An image state outside a dielectric

The image charge is 0.5, and its plane lies β = 0.5 behind the wall, so v = 0.125/(z + 0.5). In atomic units H = −½ d²/dz² + V on the continuum z > 0, with a hard wall at 0 and V = −v. Enclose E, the third level.

Bounds are rounded outwards (lower ones down, upper ones up), and coefficients so as to lower each tangent and raise the parabola. Gaps and percentages come from the printed numbers.

Near 0, v ≈ 0.25 − 0.5z, and far out v ≈ 0.125/z − 0.0625/z². Since V ≥ −0.125/z, the Coulomb level with two nodes, n = 3, gives E ≥ −0.125²/(2·3²) = −1/1152. V is convex in 1/z, so it lies above its tangent at z = 74, −0.000012 − 0.1234/z. Hence E ≥ −0.000012 − 0.1234²/(2·3²) ≥ −0.000858. V is concave in z², so it lies below the parabola −0.000779 + 0.000000004503z² that touches at z = 240. Its frequency is ω = √0.000000009006, so E ≤ −0.000779 + 5.5ω ≤ −0.000257.

Some values, each from the unrounded v:
z | z·v | V | tangent | parabola
3 | 0.107 | −0.0357 | −0.0411 | −7.79e-4
10 | 0.119 | −0.0119 | −0.0124 | −7.79e-4
30 | 0.123 | −0.00410 | −0.00413 | −7.75e-4
60 | 0.124 | −0.00207 | −0.00207 | −7.63e-4
90 | 0.124 | −0.00138 | −0.00138 | −7.43e-4
100 | 0.124 | −0.00124 | −0.00125 | −7.34e-4
200 | 0.125 | −6.23e-4 | −6.29e-4 | −5.99e-4
300 | 0.125 | −4.16e-4 | −4.23e-4 | −3.74e-4
600 | 0.125 | −2.08e-4 | −2.18e-4 | 8.42e-4

Temple's E ≥ ⟨H⟩ − variance/(ρ − ⟨H⟩) needs a floor ρ under all but three levels. The tangent at z = 130, with n = 4, gives −0.0000037 − 0.1241²/(2·4²) ≥ −0.000485. That is used as ρ.

Lehmann's and Ritz's bounds from z (1 + αz)exp(−αz), with a geometric sequence of α chosen afresh in each row. The moments (uncertified) are Ritz's, and the variance is that of the mixture with the highest Temple bound. Gaps are relative to the binding at the best upper bound.
functions | first α | ratio | ⟨z⟩ | ⟨v⟩ | variance | lower | upper | gap/binding | seconds, given the α
3 | 0.028 | 1.2 | 171 | 8.68e-4 | 5.2e-8 | −0.00094 | −0.00065 | 0.36 | 0.02
4 | 0.02 | 1.5 | 122 | 0.00133 | 3.1e-8 | −0.000872 | −0.000774 | 0.12 | 0.03
5 | 0.02 | 1.5 | 115 | 0.00156 | 3.0e-8 | −0.000867 | −0.000804 | 0.077 | 0.03
7 | 0.02 | 1.5 | 115 | 0.00159 | 3.1e-8 | −0.000863 | −0.000815 | 0.059 | 0.04
10 | 0.03 | 1.5 | 116 | 0.00158 | 1.5e-9 | −0.0008181 | −0.0008150 | 0.0038 | 0.04
14 | 0.009 | 1.5 | 114 | 0.00159 | 8.6e-11 | −0.00081649 | −0.00081624 | 3.1e-4 | 0.06
19 | 0.02 | 1.3 | 114 | 0.00159 | 2.8e-12 | −0.0008162665 | −0.0008162580 | 1.0e-5 | 0.08

So −0.0008162665 ≤ E ≤ −0.0008162580. Half of the variance comes from z < 70 with three functions, and from z < 0.50 with 19. Relative to the binding energy, the earlier lower bounds fall short of the best upper one by 6.3% (Coulomb) and 5.1% (tangent). The state is bound by about 22.2 meV, 6.0 nm above the wall on average.

Varying β:
β | tangent | parabola | lower | upper
0.175 | −0.000866 | −0.000257 | −0.00084722 | −0.00084633
0.35 | −0.000861 | −0.000256 | −0.00082951 | −0.00082901
0.5 | −0.000858 | −0.000257 | −0.00081627 | −0.00081625
0.7 | −0.000853 | −0.000256 | −0.00080096 | −0.00080090
1.4 | −0.000838 | −0.000255 | −0.00075808 | −0.00075803